Enclosing the natural occupation numbers of thioketene

Thioketene, H₂CCS, is planar (yz), with C–C′–S in that order along the twofold axis z. It has C–H = 1.09 Å, C–C′ = 1.31 Å, C′–S = 1.56 Å and ∠HCC′ = 121°. Ĥ is the Coulomb Hamiltonian of 16 electrons (14 more are frozen) in 11 orbitals: 6a₁² 7a₁² 8a₁² 2b₂² 9a₁² 2b₁² 3b₂² 3b₁² of Hartree–Fock (RHF) in cc-pVDZ, and the lowest 3 of the 6 virtual combinations closest to the STO-3G space. Its rounded integrals define a finite-basis problem, not the continuum one. Energies are in mEh, with totals counted from E(RHF) = −474.381 Eh. The Fock levels are 6a₁ −1111 (42% on C′), 7a₁ −990 (33% on C′), 8a₁ −711 (44% on C), 2b₂ −623 (49% on C), 9a₁ −585 (65% on S), 2b₁ −499 (46% on C′), 3b₂ −423 (65% on S), 3b₁ −326 (56% on S), 4b₂ 145 (58% on C′), 4b₁ 273 (49% on C′) and 10a₁ 463 (46% on S). Percentages are uncertified weights of orbitals on sets of like atoms and, below, of vectors in excitations i → a of the RHF determinant (only the largest are listed).

ψ is the lowest of 2377 ¹A₁ states (in C₂v), and n₁ ≥ … ≥ n₁₁ are the eigenvalues of its spin-summed one-electron density matrix. Given sharp floors L under its energy and β under the next level, bound them from the energies E and occupations of trial states φ: the normalized Møller–Plesset wavefunctions through a given order. Bounds are rounded outwards. Widths are taken from the printed bounds; other table entries, intermediate steps and diagnostics use unrounded values.

As an exception, sums of occupations come from their rounded bounds. The margin (±) from Weyl's inequality is rounded up.

The second ¹A₁ level (58% 3b₂ → 4b₂), rounded down, is β = 212. A verified Cholesky factorization of Ĥ − β plus a rank-one term proves that only ψ lies below it (this step needs the whole matrix, and is not timed below). A converged Temple bound gives L ≈ −87.2421. By Eckart, the angle between φ and ψ has sin²θ ≤ (E − L)/(β − L). Half of any orbital's occupation is a probability, sin²α, and no measurement separates two states by more than their angle, so α moves by at most θ. By min–max this holds for each n_k.

Order 2 lies 2.5321 above L, so θ ≤ arcsin √(2.5321/299.242) ≈ 0.09212. Its n₉ = 0.0521 has α = 0.1622, so ψ's lies between 2 sin²(0.1622 − θ) and 2 sin²(0.1622 + θ), in [0.009, 0.127]. Its n₈ = 1.9588 has α = 1.4267, so ψ's lies between 2 sin²(1.4267 − θ) and 2 sin²(1.4267 + θ), in [1.890, 1.995]. Weyl's inequality with the trace distance gives only n₉ = 0.0521 ± 0.184, which does not even prove it positive. The last column divides by the uncertified true n₉ = 0.0704.
φ | dimension | ms to find φ | E − L | θ ≤ | true θ (uncertified) | n₈ of φ | of ψ | n₉ of φ | of ψ | width/n₉
RHF | 1 | <0.1 | 87.2 | 0.571 | 0.28 | 2 | [1.416, 2] | 0 | [0, 0.584] | 8.3
order 1 | 97 | 8 | 11.8 | 0.200 | 0.11 | 1.9706 | [1.800, 2] | 0.0341 | [0, 0.212] | 3.0
order 2 | 1281 | 17 | 2.53 | 0.0922 | 0.052 | 1.9588 | [1.890, 1.995] | 0.0521 | [0.009, 0.127] | 1.7
order 3 | 2377 | 25 | 0.702 | 0.0485 | 0.026 | 1.9505 | [1.915, 1.977] | 0.0637 | [0.034, 0.103] | 0.98
order 4 | 2377 | 33 | 0.229 | 0.0277 | 0.014 | 1.9469 | [1.927, 1.964] | 0.0671 | [0.048, 0.089] | 0.58
order 6 | 2377 | 47 | 0.0329 | 0.0105 | 0.0047 | 1.9445 | [1.937, 1.952] | 0.0697 | [0.062, 0.078] | 0.23
order 8 | 2377 | 61 | 0.00559 | 0.00433 | 0.0017 | 1.9440 | [1.9411, 1.9469] | 0.0702 | [0.0670, 0.0735] | 0.092

With order 8's θ ≤ 0.00433:
occupation | φ's natural orbital | in φ | α | in ψ
n₁ | 44% 8a₁ | 1.9992 | 1.5507 | [1.99881, 1.99951]
n₂ | 37% 6a₁ | 1.9980 | 1.5394 | [1.9974, 1.9986]
n₃ | 92% 2b₂ | 1.9969 | 1.5313 | [1.9961, 1.9976]
n₄ | 31% 8a₁ | 1.9935 | 1.5136 | [1.9924, 1.9945]
n₅ | 57% 2b₁ | 1.9862 | 1.4878 | [1.9847, 1.9877]
n₆ | 53% 9a₁ | 1.9807 | 1.4725 | [1.9790, 1.9824]
n₇ | 91% 3b₂ | 1.9450 | 1.4042 | [1.9421, 1.9478]
n₈ | 57% 3b₁ | 1.9440 | 1.4027 | [1.9411, 1.9469]
n₉ | 100% 4b₁ | 0.0702 | 0.1885 | [0.0670, 0.0735]
n₁₀ | 100% 4b₂ | 0.0615 | 0.1763 | [0.0585, 0.0646]
n₁₁ | 100% 10a₁ | 0.0247 | 0.1113 | [0.0227, 0.0266]

The weak occupations, from n₉ on, add up to [0.148, 0.165], while 16 less the others gives [0.144, 0.169]. Between 0.02 and 1.98, a common rule for choosing active orbitals, lie n₇ to n₁₁, and n₆ remains undecided. Lowering L by 0.1 would widen n₉ to [0.057, 0.085], by 1 to [0.033, 0.119] and by 10 to [0.0001, 0.2607].

Varying C′–S, with new orbitals, order 8 gives:
C′–S | E − L | β − L | θ ≤ | n₈ of φ | of ψ | n₉ of φ | of ψ
1.40 Å | 0.000218 | 345 | 0.000796 | 1.9514 (3b₁) | [1.95095, 1.95194] | 0.0627 (4b₁) | [0.0621, 0.0633]
1.56 Å | 0.00559 | 299 | 0.00433 | 1.9440 (3b₁) | [1.9411, 1.9469] | 0.0702 (4b₁) | [0.0670, 0.0735]
1.80 Å | 0.627 | 227 | 0.0526 | 1.9256 (3b₂) | [1.880, 1.961] | 0.0819 (4b₂) | [0.045, 0.129]
2.10 Å | 4.37 | 141 | 0.177 | 1.9200 (3b₂) | [1.727, 1.999] | 0.0907 (4b₂) | [0.002, 0.292]
2.50 Å | 2.08 | 72 | 0.172 | 1.9329 (2b₁) | [1.758, 2] | 0.0722 (4b₁) | [0.0008, 0.2513]